Proving Temple's hypothesis for ¹Σ⁺ and ³Σ⁺ in two electrons on charges 1 and 3/4 at R = 4 bohr

Two electrons move in the continuum around fixed point charges: X(1) and X(2) are a distance R apart, where R = 4. In atomic units Ĥ = h₁ + h₂ + 1/r₁₂, with h = −∇²/2 − 1/r_X(1) − (3/4)/r_X(2). Energies omit the Coulomb energy among the centres, (3/4)/4 = 0.1875. The point group is C∞v, of whose rotations about the z axis only multiples of 45° are used to sort the states. In each of the sectors ¹Σ⁺ (totally symmetric) and ³Σ⁺, the levels are E₀ ≤ E₁ ≤ …, with each multiplet counted once. How much repulsion must a bound on E₁ keep for Temple's inequality to bound E₀?

Bounds are rounded outwards (lower ones and ρ down, upper ones up). Gaps and widths come from the printed numbers, and the gaps are rounded up.

For a normalized ψ of K symmetrized correlated Gaussians, λ = ⟨Ĥ⟩ is an upper bound and r = (Ĥ − λ)ψ is the residual. If λ < ρ ≤ E₁, then (Ĥ − E₀)(Ĥ − ρ) ≥ 0, which gives Temple's E₀ ≥ λ − ‖r‖²/(ρ − λ). Even with half its kinetic energy, h is certified to stay above −1.26. So with T the electrons' kinetic energy and any s > 0, Ĥ + c ≥ (T + s)/2 for c = 2.52 + s/2. Dividing the product by Ĥ + c discounts the residual's short wavelengths, and gives the weighted bound E₀ ≥ λ − μ(ρ + c)/(ρ − λ) for a certified μ ≥ 2⟨r|(T + s)⁻¹|r⟩. Both norms are rounded up far enough to cover the rounding of λ.

The states of h below −0.08 are counted by the eigenvalues above 1 of its Birman–Schwinger kernel. Expanding that in 1300 Sturmians, with a bound on the rest, shows that eigenvalue number 30 is at most 0.962, so there are only 29: 9×σ + 6×π + 3×δ + φ. Gaussian orbitals |i⟩ approximate those, and 3×σ + 2×π more allow for correlation. Bounds on their residuals prove h ≥ Σ eᵢ|i⟩⟨i| − 0.08(1 − P), where P projects on all 36. These are the main ones used below, with their radius about the centre of charge, their mean inverse distance from each kind of centre (which shows where they sit) and their e:

orbital | √⟨r²⟩ | ⟨1/r_X(1)⟩ | ⟨1/r_X(2)⟩ | e
1σ | 2.29 | 0.94 | 0.30 | −0.6979
2σ | 2.99 | 0.35 | 0.75 | −0.5033
3σ | 5.92 | 0.27 | 0.18 | −0.2381
4σ | 5.0 | 0.28 | 0.29 | −0.2076
5σ | 7.3 | 0.18 | 0.23 | −0.1874
6σ | 11 | 0.14 | 0.11 | −0.1219
7σ | 11 | 0.14 | 0.14 | −0.1106
8σ | 13 | 0.10 | 0.12 | −0.1011

Without repulsion a configuration has its bare energy, the sum of its e. A state with an electron outside P is only known to lie above −0.6979 − 0.08 = −0.7779, a ceiling on every bound from these orbitals. Bazley's projection restores part of the repulsion: by Cauchy–Schwarz, 1/r₁₂ is at least the operator that is (Q r₁₂ Q)⁻¹ on a set Q of configurations and 0 elsewhere, so that replacement lowers every level. A bound is set either by an eigenvalue of the matrix inside Q or by something left outside. Q starts from the lowest two configurations. Each later step adds the lowest one outside if that holds the bound down, and otherwise the one that gains most at that step. The first few give a certificate: with their bare energies D on a diagonal and a rounded matrix M ≥ Q r₁₂ Q, completing squares in D + M⁻¹ − x leaves as many negative ones as there are eigenvalues below x. That is done with the exact M⁻¹ and shown rounded, without terms under 0.0005, and rounding M and x can leave it a little below the table's row for the same configurations. The conclusions use each table's last row, and not these short certificates. Each table also shows how far below λ the two bounds on E₀ fall with that ρ, rounded up.

¹Σ⁺ has 12·13/2 (σ⊗σ) + 8·9/2 (π⊗π) + 3·4/2 (δ⊗δ) + 1·2/2 (φ⊗φ) = 121 configurations. With K = 256 (31 s), λ = −0.99669328, ‖r‖² = 0.00384, s = 0.5, c = 2.77 and μ = 4.21×10⁻⁷.

added to Q | its bare energy | ρ set by | ρ | ρ − λ | Temple gap | weighted gap
nothing |  | 1σ 2σ | −1.202 | −0.20530672 | no bound | no bound
(1σ)² | −0.6979 − 0.6979 = −1.3958 | (2σ)² | −1.007 | −0.01030672 | no bound | no bound
1σ 2σ | −0.6979 − 0.5033 = −1.2012 | (2σ)² | −1.007 | −0.01030672 | no bound | no bound
(2σ)² | −0.5033 − 0.5033 = −1.0066 | 1σ 3σ | −0.936 | 0.06069328 | 0.0633 | 0.00001273
1σ 3σ | −0.6979 − 0.2381 = −0.9360 | 1σ 4σ | −0.906 | 0.09069328 | 0.0424 | 0.00000866
1σ 4σ | −0.6979 − 0.2076 = −0.9055 | 1σ 5σ | −0.886 | 0.11069328 | 0.0347 | 0.00000717
1σ 5σ | −0.6979 − 0.1874 = −0.8853 | Q's matrix | −0.859 | 0.13769328 | 0.0279 | 0.00000585
all 121 |  | Q's matrix | −0.845 | 0.15169328 | 0.0254 | 0.00000535

In this order it takes three configurations to lift ρ above λ. For the first three, with x = −0.856:

rows of M | rows of M⁻¹, to four decimals | diagonal of D + M⁻¹ − x
2.38  −0.65  0.36 | 0.4454  0.0723  −0.0362 | −0.0944
−0.65  3.67  −0.67 | 0.0723  0.2954  0.0556 | −0.0498
0.36  −0.67  3.09 | −0.0362  0.0556  0.3399 | 0.1893

The quadratic form is about 0.189(v₃ − 0.191v₁ + 0.294v₂)² − 0.101(v₁ − 0.818v₂)² + 0.0017v₂². Outside Q nothing is below 1σ 3σ at −0.9360, so E₁ ≥ −0.936.

³Σ⁺ has 12·11/2 (σ⊗σ) + 8·7/2 (π⊗π) + 3·2/2 (δ⊗δ) = 97 configurations. With K = 256 (36 s), λ = −0.95980474, ‖r‖² = 0.00353, s = 0.5, c = 2.77 and μ = 3.01×10⁻⁷.

added to Q | its bare energy | ρ set by | ρ | ρ − λ | Temple gap | weighted gap
nothing |  | 1σ 3σ | −0.936 | 0.02380474 | 0.149 | 0.00002320
1σ 2σ | −0.6979 − 0.5033 = −1.2012 | 1σ 3σ | −0.936 | 0.02380474 | 0.149 | 0.00002320
1σ 3σ | −0.6979 − 0.2381 = −0.9360 | 1σ 4σ | −0.906 | 0.05380474 | 0.0657 | 0.00001043
1σ 4σ | −0.6979 − 0.2076 = −0.9055 | 1σ 5σ | −0.886 | 0.07380474 | 0.0479 | 0.00000769
1σ 5σ | −0.6979 − 0.1874 = −0.8853 | 1σ 6σ | −0.820 | 0.13980474 | 0.0253 | 0.00000420
1σ 6σ | −0.6979 − 0.1219 = −0.8198 | 1σ 7σ | −0.809 | 0.15080474 | 0.0235 | 0.00000392
1σ 7σ | −0.6979 − 0.1106 = −0.8085 | 1σ 8σ | −0.799 | 0.16080474 | 0.0220 | 0.00000369
all 97 |  | ceiling | −0.778 | 0.18180474 | 0.0195 | 0.00000330

Dropping the repulsion already gives ρ > λ. For the first three, with x = −0.757:

rows of M | rows of M⁻¹, to four decimals | diagonal of D + M⁻¹ − x
4.39  −0.19  −0.40 | 0.2298  0.0083  0.0179 | −0.2144
−0.19  5.55  −0.13 | 0.0083  0.1806  0.0052 | 0.0016
−0.40  −0.13  5.20 | 0.0179  0.0052  0.1938 | 0.0453

The quadratic form is about −0.214(v₁ − 0.039v₂ − 0.083v₃)² + 0.0468(v₃ + 0.125v₂)² + 0.0012v₂². Outside Q nothing is below 1σ 5σ at −0.8853, so E₁ ≥ −0.8853.

Below, E₀ is enclosed by λ and the smallest gap. Separate Ritz calculations bound E₁ from above. The width of E₀'s enclosure is given relative to the ionization energy (the ion's ground energy, from a separate trial function, less this level's upper bound: −0.697 + 0.996 = 0.299 for ¹Σ⁺, −0.697 + 0.959 = 0.262 for ³Σ⁺).

sector | leading configurations of E₀ → E₁ (uncertified) | E₀ | width | E₁ | E₁ − E₀
¹Σ⁺ | (1σ)² (48%) → 1σ 2σ (36%) | [−0.99669863, −0.99669328] | 0.0018% | [−0.845, −0.829] | [0.151, 0.168]
³Σ⁺ | 1σ 2σ (96%) → not identified | [−0.95980804, −0.95980474] | 0.0013% | [−0.778, −0.767] | [0.181, 0.193]

The second Ritz value of ψ's Gaussians, −0.762 in ³Σ⁺, is above E₁ and would be a false ρ. The lowest triplet is ³Σ⁺, as the same methods give at least −0.7779 in every other sector.